Mean-field theory and entanglement in the XY model in a field on a triangle

Each site has a spin ½ with Pauli matrices X, Y, Z, and a string is a product of these. Is the lowest energy of a product of single-site states also a lower bound on the lowest eigenvalue E₀?
  (a) H = −X₁X₂ − X₁X₃ − X₂X₃ + Y₁Y₂ + Y₁Y₃ + Y₂Y₃ − Z₁ − Z₂ − Z₃
  (b) H = X₁X₂ + X₁X₃ + X₂X₃ − Y₁Y₂ − Y₁Y₃ − Y₂Y₃ − 2Z₁ − 2Z₂ − 2Z₃

Bounds are rounded outwards (lower ones down, upper ones up). Percentages come from the rounded numbers as printed.

(a) Such a product, with Bloch vectors (xᵢ, yᵢ, zᵢ), has the energy E = −x₁x₂ − x₁x₃ − x₂x₃ + y₁y₂ + y₁y₃ + y₂y₃ − z₁ − z₂ − z₃. Each vector has length at most 1, so with one Lagrange multiplier for each site,
  L = 2(x₁² + y₁² + z₁²) + 2(x₂² + y₂² + z₂²) + 2(x₃² + y₃² + z₃²) ≤ 6,
and completing the squares gives
  2E + L + 3/2 = (1/2)(2z₁ − 1)² + (1/2)(2z₂ − 1)² + (1/2)(2z₃ − 1)² + (1/2)(2x₁ − x₂ − x₃)² + (3/2)(x₂ − x₃)² + (1/2)(2y₁ + y₂ + y₃)² + (1/6)(3y₂ + y₃)² + (4/3)y₃².
So every product of single-site states, and every mixture of them, has E ≥ −(6 + 3/2)/2 = −15/4 = −3.75.

Now allow entanglement, and take the state (unnormalized, with Z = 1 on ↑):
  3|↑↑↑⟩ + |↑↓↓⟩ + |↓↑↓⟩ + |↓↓↑⟩ on sites 1, 2 and 3, with ⟨Z₁⟩ = ⟨Z₂⟩ = ⟨Z₃⟩ = ⟨X₁X₂⟩ = ⟨X₁X₃⟩ = ⟨X₂X₃⟩ = 2/3, ⟨Y₁Y₂⟩ = ⟨Y₁Y₃⟩ = ⟨Y₂Y₃⟩ = −1/3
This gives ⟨H⟩ = −2/3 − 2/3 − 2/3 − 1/3 − 1/3 − 1/3 − 2/3 − 2/3 − 2/3 = −5. That is 33% deeper than the bound on products. So mean-field theory gives no lower bound, and every ground state is entangled.

On any set of mutually anticommuting strings P, Σ⟨P⟩² ≤ 1, because the operator Σ⟨P⟩P has the mean Σ⟨P⟩² and squares to that same number. These inequalities can be added with weights. The weighted sets
  1 × {X₁X₃, Y₁Y₂, Z₁}
  1 × {X₂X₃, Y₁Y₃, Z₃}
  1 × {X₁X₂, Y₂Y₃, Z₂}
add up to ⟨X₁X₂⟩² + ⟨X₁X₃⟩² + ⟨X₂X₃⟩² + ⟨Y₁Y₂⟩² + ⟨Y₁Y₃⟩² + ⟨Y₂Y₃⟩² + ⟨Z₁⟩² + ⟨Z₂⟩² + ⟨Z₃⟩² ≤ 3. By Cauchy–Schwarz, with each squared coupling divided by its coefficient in that sum,
  ⟨H⟩² ≤ 3·(1 + 1 + 1 + 1 + 1 + 1 + 1 + 1 + 1) = 27,
so all states have ⟨H⟩ ≥ −3√3 ≥ −5.1962.

Hence −5.1962 ≤ E₀ ≤ −5, a gap of 3.9% of the trial energy's depth below the spectrum's mean (at 0). Numerically (uncertified) E₀ ≈ −5.0000, so the lower bound has all of the slack.

(b) Here E = x₁x₂ + x₁x₃ + x₂x₃ − y₁y₂ − y₁y₃ − y₂y₃ − 2z₁ − 2z₂ − 2z₃. With
  L = 2(x₁² + y₁² + z₁²) + 2(x₂² + y₂² + z₂²) + 2(x₃² + y₃² + z₃²) ≤ 6,
we have
  2E + L + 6 = 2(z₁ − 1)² + 2(z₂ − 1)² + 2(z₃ − 1)² + (1/2)(2x₁ + x₂ + x₃)² + (1/6)(3x₂ + x₃)² + (4/3)x₃² + (1/2)(2y₁ − y₂ − y₃)² + (3/2)(y₂ − y₃)².
So every product of single-site states has E ≥ −(6 + 6)/2 = −6.

Now allow entanglement, and take the state:
  5|↑↑↑⟩ − |↑↓↓⟩ − |↓↑↓⟩ − |↓↓↑⟩ on sites 1, 2 and 3, with ⟨Z₁⟩ = ⟨Z₂⟩ = ⟨Z₃⟩ = 6/7, ⟨X₁X₂⟩ = ⟨X₁X₃⟩ = ⟨X₂X₃⟩ = −2/7, ⟨Y₁Y₂⟩ = ⟨Y₁Y₃⟩ = ⟨Y₂Y₃⟩ = 3/7
This gives ⟨H⟩ = −2/7 − 2/7 − 2/7 − 3/7 − 3/7 − 3/7 − 2·(6/7) − 2·(6/7) − 2·(6/7) = −51/7 ≤ −7.2857. That is 21% deeper than the bound on products, so the ground state is entangled.

The weighted sets
  1 × {X₁X₃, Y₁Y₂, Z₁}
  1 × {X₂X₃, Y₁Y₃, Z₃}
  1 × {X₁X₂, Y₂Y₃, Z₂}
add up to ⟨X₁X₂⟩² + ⟨X₁X₃⟩² + ⟨X₂X₃⟩² + ⟨Y₁Y₂⟩² + ⟨Y₁Y₃⟩² + ⟨Y₂Y₃⟩² + ⟨Z₁⟩² + ⟨Z₂⟩² + ⟨Z₃⟩² ≤ 3. By Cauchy–Schwarz,
  ⟨H⟩² ≤ 3·(1 + 1 + 1 + 1 + 1 + 1 + 4 + 4 + 4) = 54,
so all states have ⟨H⟩ ≥ −3√6 ≥ −7.3485.

Hence −7.3485 ≤ E₀ ≤ −7.2857, a gap of 0.86% of the trial energy's depth below the spectrum's mean (at 0). Numerically E₀ ≈ −7.2915, so the lower bound has 91% of the slack.